Beyond T2 with three-electron density matrices: 3-aminocyclopropene (C₃H₅N) with C1–C2 at 1.7 Å, (6e, 6o)

The model geometry is C1, with these bond lengths in Å: C1–C2 1.30; C1–C3 1.51; C2–C3 1.49; C3–N 1.44; C1–H1 1.06; C2–H2 1.06; C3–H3 1.09; N–H4 1.02; N–H5 1.01. Angles: N–C3–C1 123°, H3–C3–C1 120°, H1–C1–C3 147°, H2–C2–C3 145°, H4–N–C3 111°, H5–N–C3 111°. Dihedrals: N–C3–C1–C2 −105°, C2–C3–C1–H1 178°, H3–C3–C1–C2 107°, H2–C2–C3–C1 −178°, H4–N–C3–C1 −86°, H5–N–C3–C1 34°. From there C1–C2 is set to 1.7 Å, with the other exactly given coordinates fixed. H is the Coulomb Hamiltonian of 6 electrons in the 6 natural orbitals of a singlet CASSCF/6-31G solution, with 12 inner orbitals kept full. This finite model is defined by its integrals in double precision, and its lower bounds say nothing about the continuum.

Orbitals (main atomic weights):
1: σ(C3–N); N 2p 49%, C3 2p 34%
2: σ(C1–C2); C2 2p 42%, C1 2p 42%
3: mixed; C1 2p 48%, C2 2p 46%
4: mixed; C2 2p 50%, C1 2p 49%
5: σ*(C1–C2); C2 2p 34%, C1 2p 34%, C1 2s 14%
6: σ*(C3–N); C3 2p 36%, N 2p 31%, C3 2s 17%

The determinant Φ with occupations |222000⟩ lies at −170.6380 hartree. E is H's lowest singlet eigenvalue, in millihartree (mEh) from there, and −E will be called the correlation energy. How much of the gap that the two-electron conditions leave do the four three-electron conditions close, and which of them matter?

Energy bounds are rounded outwards (lower ones down, upper ones up). The gaps and percentages that follow come from the printed numbers.

⟨H⟩ is linear in the one- and two-electron density matrices (the moments), so its minimum under conditions that every state obeys is a lower bound, here certified in interval arithmetic. The minimizing moments are called the optimum. With annihilators a, occupations n = a†a and their total N, ⟨B†B⟩ ≥ 0 for any linear combination B of monomials aa (D), a†a† (Q) or a†a (G). For aaa (T1) or a†aa (T2), the three-electron terms cancel in ⟨B†B + BB†⟩ ≥ 0. The moments are spin-invariant, and obey the sum rules ⟨X(N − 6)⟩ = ⟨XS_z⟩ = 0 for X = 1 or a†a.

Full CI (175 singlet functions) gives a state Ψ with the leading weights |222000⟩ 0.843, |220200⟩ 0.092, |211110⟩ 0.030, |202020⟩ 0.019, |022002⟩ 0.0071, |200220⟩ 0.0062. Ψ proves E ≤ −128.0724 and is numerically exact, so a lower bound's gap to that is its own slack. With two-electron moments alone:
conditions | E ≥ | gap | gap over −E | seconds
DQG | −133.92 | 5.8476 | 4.6% | 0.4
DQG+T1 | −130.09 | 2.0176 | 1.6% | 0.7
DQG+T1+T2 | −128.786 | 0.7136 | 0.56% | 3.3

T1 and T2 each ask only that a sum of two squares be positive. With three-electron moments as further unknowns, each square can be held positive alone: ⟨B†B⟩ ≥ 0 for B of type aaa (D3) and a†a†a† (Q3), which add up to T1, and a†aa (E3) and a†a†a (F3), which add up to T2. The sum rules, now also with X = a†a†aa, tie the 20 electron triples to the 15 pairs. The unknowns grow from 372 to 3,067, and the new conditions are matrices of these sizes.
operators | size
D3, Q3, spin 1/2 | 70
D3, Q3, spin 3/2 | 20
E3, F3, spin 1/2 | 216
E3, F3, spin 3/2 | 90

Each line below adds some of them to DQG+T1+T2. An eigenvalue is the least value of a condition's mean square over B with coefficients of norm 1, and the last column has those below −10⁻⁵ of the conditions left out, at the optimum found. That optimum is uncertified. Its three-electron moments do not enter ⟨H⟩ and need not be unique, so one violated inequality can sometimes be mended at no cost, even where the whole condition cannot.
added | E ≥ | gap over −E | share of the DQG+T1+T2 gap closed | seconds | eigenvalues
D3 and Q3 | −128.784 | 0.56% | 0.3% | 45 | E3 −0.0061, F3 −0.0065
E3 | −128.0751 | 0.0021% | 99.6% | 49 | Q3 −0.00008, F3 −0.00009
F3 | −128.0767 | 0.0034% | 99.4% | 48 | D3 −0.00014, E3 −0.00015
E3 and F3 | −128.0733 | 0.00070% | 99.9% | 46 | –
all four | −128.0733 | 0.00070% | 99.9% | 53 | –

With D3 and Q3, the optimum violates F3, for example on orbitals 2 [σ(C1–C2)], 3, 4 [mixed] and 5 [σ*(C1–C2)]. Take B₁ = a†₄↑a†₅↑a₂↓ and B₂ = a†₃↑a†₅↑a₅↓.
rounded mean of | Ψ | optimum
B₁†B₁ = n₂↓(1−n₄↑)(1−n₅↑) = n₂↓ − n₂↓n₄↑ − n₂↓n₅↑ + n₂↓n₄↑n₅↑ | 0.8511 | 0.8487
B₂†B₂ = (1−n₃↑)(1−n₅↑)n₅↓ | 0.0096 | 0.0096
B₁†B₂ = (1−n₅↑)a†₂↓a†₃↑a₅↓a₄↑ | 0.0901 | 0.0930
In the last column the cross term's size exceeds the Cauchy–Schwarz limit √(0.8487×0.0096) = 0.0903. For B = B₁ − 8B₂, ⟨B†B⟩ = 0.8487 + 64×0.0096 − 16×0.0930 = −0.0249, against 0.0239 in Ψ. T2 lets this pass, because the optimum's ⟨BB†⟩ is about 0.55, which makes up for it. Imposing this 2×2 block alone gives E ≥ −128.782, closing 0.3% of the gap of that rung.

The optima can be compared with Ψ. In this selection, n with no arrow counts both spins, and S is an orbital's spin.
rounded mean of | Ψ | all four | DQG+T1+T2 | DQG
n₁ | 1.982 | 1.982 | 1.982 | 1.982
n₂ | 1.918 | 1.918 | 1.915 | 1.908
n₃ | 1.771 | 1.771 | 1.774 | 1.758
n₄ | 0.228 | 0.228 | 0.226 | 0.244
n₅ | 0.082 | 0.082 | 0.085 | 0.090
n₆ | 0.018 | 0.018 | 0.018 | 0.018
a†₄↑a†₄↓a₃↓a₃↑ | −0.291 | −0.291 | −0.289 | −0.306
a†₅↑a†₅↓a₂↓a₂↑ | −0.152 | −0.152 | −0.155 | −0.168
a†₆↑a†₆↓a₁↓a₁↑ | −0.091 | −0.091 | −0.091 | −0.092
S₄·S₅ | −0.019 | −0.019 | −0.020 | −0.019
S₂·S₅ | −0.009 | −0.009 | −0.010 | −0.013

So −128.0733 ≤ E ≤ −128.0724. The three-electron conditions divide the gap by about 0.7136/0.0009 = 793, for 16 times the run time.